Six strictly correlated electrons in a Gaussian cloud with a power-law core

In continuous three-dimensional space, six electrons have a density ρ that is the sum of a part ∝ (1 + r²/4)⁻⁵, holding 1, and a part ∝ exp(−r²/4), holding 5. Pairs at distance d repel with w = 1/d. V is the least mean repulsion of any plan, a joint distribution of the 6 positions with density ρ.

Bounds on V are rounded outwards (lower ones down, upper ones up), and percentages come from the printed numbers unless stated otherwise. Each ⟨1/r⟩_k is rounded up.

A simple plan puts electron k in the k-th concentric shell of unit charge, in a random direction. By Newton's theorem it sees the inner ones as central charges, so V ≤ Σ(k − 1)⟨1/r⟩_k ≤ 1·0.741 + 2·0.559 + 3·0.450 + 4·0.366 + 5·0.276 ≤ 6.06.

Upper bounds. The mean number N(r) within r is 1, 2, … at r = 1.13, 1.59, 2.01, 2.47, 3.07. Cut ρ into 2400 thin shells of equal weight, deal them into 400 equally likely configurations, optimize each one's angles and rotate it at random. Placing electrons at N(r) = t, 1 + t, 2 + t, … for 0 < t < 1 gives V ≤ 4.8969, the zigzag t, 2 − t, 2 + t, 4 − t, 4 + t, … gives 4.8618, and annealing the deal gives 4.8572 (6 s).

Lower bounds. Suppose w ≥ g = u(r) + u(r′) + Σ_{l≤L} K_l(r, r′) P_l(cos θ) at all radii and mutual angles θ, where each kernel K_l is positive semidefinite. Summed over all pairs and self-pairs, its term is a sum of squared multipole moments, which average at least those of ρ (zero for l > 0). So V ≥ 5∫ρu + ½∬ρρK₀ − ½Σ∫ρK_l(r, r). A semidefinite program finds g in 18 radial splines, and interval arithmetic checks it everywhere, lowering it slightly where needed. Gaps to the best plan are relative to its repulsion:
L | unknowns | V ≥ | gap | time | g at r = r′ = 2
0 | 171 | 3.9066 | 20% | 7 s | 0.250
1 | 342 | 4.7938 | 1.3% | 8 s | 0.349 + 0.132 cos θ
2 | 513 | 4.8486 | 0.18% | 9 s | 0.375 + 0.168 cos θ + 0.043 P₂
3 | 684 | no gain | 0.18% | 12 s | 0.375 + 0.168 cos θ + 0.043 P₂
4 | 855 | no gain | 0.18% | 12 s | 0.375 + 0.168 cos θ + 0.043 P₂
Terms of g under 0.0005 in size are left out.

So 4.8486 ≤ V ≤ 4.8572. What follows is uncertified. In the best plan, multipole fluctuations account for 14% of the unrounded gap (l = 1) and 22% (l = 2). The rest is any other l, w − g on the plan's pairs, and discretization.

The bound's derivative approximates the Kantorovich potential v = δV/δρ; a trap −v would balance the repulsion. The last three columns are averages over the best plan, for an electron at r and for the count within r:
r | N(r) | ρ | v − v(4.1) | r² × outward force | distance to nearest neighbour | count's variance
0.59 | 0.20 | 0.21 | 1.36 | 0.12 | 2.0 | 0.16
0.9 | 0.59 | 0.16 | 1.24 | 0.35 | 2.1 | 0.24
1.2 | 1.14 | 0.11 | 1.11 | 0.69 | 2.1 | 0.12
1.4 | 1.57 | 0.091 | 1.01 | 0.97 | 2.1 | 0.24
1.7 | 2.27 | 0.065 | 0.862 | 1.44 | 2.2 | 0.27
1.9 | 2.74 | 0.052 | 0.765 | 1.74 | 2.2 | 0.28
2.1 | 3.21 | 0.041 | 0.671 | 2.02 | 2.4 | 0.49
2.4 | 3.86 | 0.028 | 0.540 | 2.41 | 2.4 | 0.26
2.6 | 4.26 | 0.022 | 0.459 | 2.65 | 2.7 | 0.38
3 | 4.91 | 0.012 | 0.312 | 3.07 | 2.9 | 0.44
3.4 | 5.37 | 0.0064 | 0.184 | 3.42 | 3.1 | 0.24
4.1 | 5.80 | 0.0017 | 0 | 3.87 | 3.8 | 0.16

How closely the rounded series for g follow w at r = r′ = 2:
θ | w | L = 1 | L = 2 | L = 4
15° | 1.915 | 0.477 | 0.576 | 0.576
30° | 0.966 | 0.463 | 0.547 | 0.547
45° | 0.653 | 0.442 | 0.505 | 0.505
60° | 0.500 | 0.415 | 0.454 | 0.454
75° | 0.411 | 0.383 | 0.401 | 0.401
90° | 0.354 | 0.349 | 0.354 | 0.354
105° | 0.315 | 0.315 | 0.314 | 0.314
120° | 0.289 | 0.283 | 0.286 | 0.286
150° | 0.259 | 0.235 | 0.256 | 0.256
180° | 0.250 | 0.217 | 0.250 | 0.250

Each program's dual is a relaxed pair distribution. In any plan 6 + 2⟨Σ_{i<j} P_l(cos θ)⟩ is a mean square, but these distributions need to keep it nonnegative only for l ≤ L:
l | L = 1 | L = 2 | L = 4 | plan
1 | 0.2 | 0.3 | 0.3 | 0.4
2 | −5 | 0.6 | 0.6 | 0.3
3 | 12 | 5 | 5 | 2.6
4 | 11 | 14 | 15 | 15
5 | 0.8 | 0.7 | 0.8 | 2.7
6 | 5 | 7 | 7 | 5

Some of the plan's configurations, as radii and angles from the outermost, with their repulsion before rounding:
2.6 at 0°, 2.6 at 89°, 2.5 at 89°, 2.4 at 166°, 1.5 at 96°, 0.46 at 78°: repulsion 4.94
3.2 at 0°, 3.0 at 96°, 2.0 at 87°, 1.9 at 167°, 1.5 at 91°, 0.69 at 63°: repulsion 4.90
3.3 at 0°, 3.3 at 100°, 1.9 at 85°, 1.9 at 170°, 1.4 at 87°, 0.84 at 68°: repulsion 4.86
4.0 at 0°, 2.9 at 100°, 2.1 at 86°, 1.7 at 173°, 1.3 at 79°, 0.97 at 64°: repulsion 4.83
3.9 at 0°, 3.0 at 101°, 2.1 at 86°, 1.7 at 175°, 1.1 at 74°, 1.1 at 71°: repulsion 4.84